Error bounds on the π population of C3 in pyridine-2-thione

Pyridine-2-thione, C₅H₅NS, is the planar ring NH–C(S)–CH–CH–CH–CH, numbered 1 to 6 in that order, with S7 on C2. The ring atoms lie on a circle in the yz plane, with z pointing from its centre to N1 and numbers increasing from +z towards +y, and outside bonds are radial. It has N1–C2 = 1.38, C2–C3 = 1.44, C3–C4 = 1.37, C4–C5 = 1.43, C5–C6 = 1.37, C6–N1 = 1.36, C2–S7 = 1.68, N–H = 1.01 and C–H = 1.09 Å. Ĥ is the Coulomb Hamiltonian of 8 π electrons (50 more are frozen) in 7 orbitals: π₁² π₂² π₃² π₄² of Hartree–Fock (RHF) in cc-pVDZ, and the 3 virtual π combinations closest to the STO-3G space. Its rounded integrals define a finite-basis problem, not the continuum one. Energies are in mEh, with totals counted from E(RHF) = −644.241 Eh. The Fock levels are π₁ −603 (49% on N1), π₂ −434 (36% on C4), π₃ −408 (24% on C2), π₄ −279 (57% on S7), π₅ 156 (32% on C4), π₆ 214 and π₇ 401 (24% on C4). Percentages are uncertified weights of orbitals on atoms and, below, of vectors in excitations i → a of the RHF determinant (only the largest are listed).

ψ is the lowest of 490 ¹A′ states (in Cs), and A is the π population of C3, the number of electrons in its atomic orbital. Operators are projected on these states. Atomic orbitals are the valence STO-3G functions, projected on the active orbitals and Löwdin-orthogonalized. Enclose ⟨A⟩ in ψ from the means E, a and standard deviations σ, Δ of Ĥ, A in trial states φ: configuration interaction truncated by excitation rank. A sharp floor under the second level may be used. Bounds are rounded outwards. Widths are taken from the printed bounds; other table entries, intermediate steps and diagnostics use unrounded values.

As an exception, ratios quoted in the text come from the printed numbers. Bounds on sin θ and the margin after ± are rounded up, and the worst-case cos θ down.

The one-electron matrix of A has the rounded eigenvalues 0 (×6), 1. Filling the unrounded ones from either end with 4 pairs gives A₋ = 0 ≤ A ≤ A₊ = 2. Shell by shell, RHF gives 2×0.0506 (π₁) + 2×0.2021 (π₂) + 2×0.1482 (π₃) + 2×0.1244 (π₄) ≈ 1.05. The determinant's Δ² = 2×0.211² (π₂ → π₇) + 2×0.181² (π₃ → π₇) + 2×0.177² (π₂ → π₆) + 2×0.166² (π₄ → π₇) + 2×0.152² (π₃ → π₆) + 2×0.141² (π₂ → π₅) + … ≈ 0.706², and its σ² = 224² is 8.2% π₂² → π₅², 7.1% π₃² → π₆² and 6.9% π₂ π₃ → π₅ π₆. The second ¹A′ level (75% π₄ → π₅), rounded down, is β = 153. A verified Cholesky factorization of Ĥ − β plus a rank-one term proves that only ψ lies below it (this step needs the whole matrix, and is not timed below).

Write ψ = φ cos θ + χ sin θ, with χ ⊥ φ. Any admixture of levels above β adds to the spread of φ's energy, so (Temple, Eckart) tan θ ≤ σ/(β − E), which for CISD is 69.23/(153 + 58.4): at worst, sin θ = 0.312 and cos θ = 0.9500. If B ⪰ 0 has mean b in φ, Cauchy–Schwarz gives ⟨B⟩ ≥ ⟨ψ|B|φ⟩²/b ≥ (b cos θ − Δ sin θ)²/b for a positive bracket (Weinhold). Here a = 1.025 and Δ = 0.6124. For B = A the bracket is 1.025×0.9500 − 0.6124×0.312 = 0.783, so ⟨A⟩ ≥ 0.783²/1.025 ≈ 0.59. For B = 2 − A the bracket is 0.975×0.9500 − 0.6124×0.312 = 0.735, so ⟨A⟩ ≤ 2 − 0.735²/0.975 ≈ 1.45. Without Δ, the bound a ± (A₊ − A₋) sin θ = 1.025 ± 0.623 is 1.4 times as wide.

The same steps for each trial state, with the milliseconds taken to find it, give:
φ | dimension | ms | E | σ | a | Δ | sin θ ≤ | lower | upper
RHF | 1 | <0.1 | 0.0 | 224 | 1.050 | 0.706 | 0.826 | A₋ | A₊
CISD | 91 | 1 | −58.4 | 69.2 | 1.025 | 0.612 | 0.312 | 0.59 | 1.45
CISDT | 255 | 5 | −59.4 | 61.8 | 1.023 | 0.610 | 0.280 | 0.64 | 1.40
CISDTQ | 420 | 17 | −61.8 | 9.33 | 1.022 | 0.602 | 0.0434 | 0.96 | 1.08
CISDTQ5 | 480 | 24 | −61.8 | 7.35 | 1.022 | 0.602 | 0.0343 | 0.980 | 1.065

The width at CISDTQ5 is 3.0 times 0.0282, the distance from RHF's 1.0504 to the uncertified true 1.0222.

Diagonalization (uncertified) gives E₀ = −61.79 and ⟨A⟩ = 1.0222, and locates the slack. For some of the trial states, the table compares the bound on sin θ that an exact E₀ would allow with the true value, and then shows what the error χ is made of and how much it changes ⟨A⟩:
φ | E − E₀ | Eckart's √((E − E₀)/(β − E₀)) | true sin θ | χ | unsigned cosine of χ and (A − a)φ | linear term, sin 2θ ⟨χ, Aφ⟩ | ⟨A⟩ − a
CISD | 3.4 | 0.13 | 0.053 | 55% quadruples | 0.042 | −0.0027 | −0.0027
CISDT | 2.4 | 0.11 | 0.041 | 89% quadruples | 0.015 | −0.00074 | −0.00087
CISDTQ | 0.037 | 0.014 | 0.0040 | 49% 6-fold excitations | 0.0071 | −3.4×10⁻⁵ | −3.3×10⁻⁵
CISDTQ5 | 0.021 | 0.0099 | 0.0028 | 98% 6-fold excitations | 0.00026 | −8.7×10⁻⁷ | −1.4×10⁻⁶

At CISDT, the bound on sin θ is 6.8 times the truth: it allows for an error only 215 above E₀, while the root-mean-square excitation is 1490. For CISDT, (A − a)φ is 94% singles and χ mainly quadruples, and taking the two as parallel overstates the linear term 67-fold.

With CISDTQ5's sin θ ≤ 0.0343, the same quantity at some other places is bounded too:
place | range | RHF | a | Δ | lower | upper
N1 | [0, 2] | 1.584 | 1.559 | 0.543 | 1.520 | 1.597
C2 | [0, 2] | 0.815 | 0.861 | 0.636 | 0.816 | 0.905
C4 | [0, 2] | 0.88 | 0.919 | 0.602 | 0.876 | 0.961
C5 | [0, 2] | 1.113 | 1.085 | 0.605 | 1.042 | 1.128
C6 | [0, 2] | 0.924 | 0.966 | 0.604 | 0.924 | 1.009
S7 | [0, 2] | 1.632 | 1.588 | 0.524 | 1.550 | 1.624

This proves the order {C2, C4, C6, C3, C5} < {N1, S7}.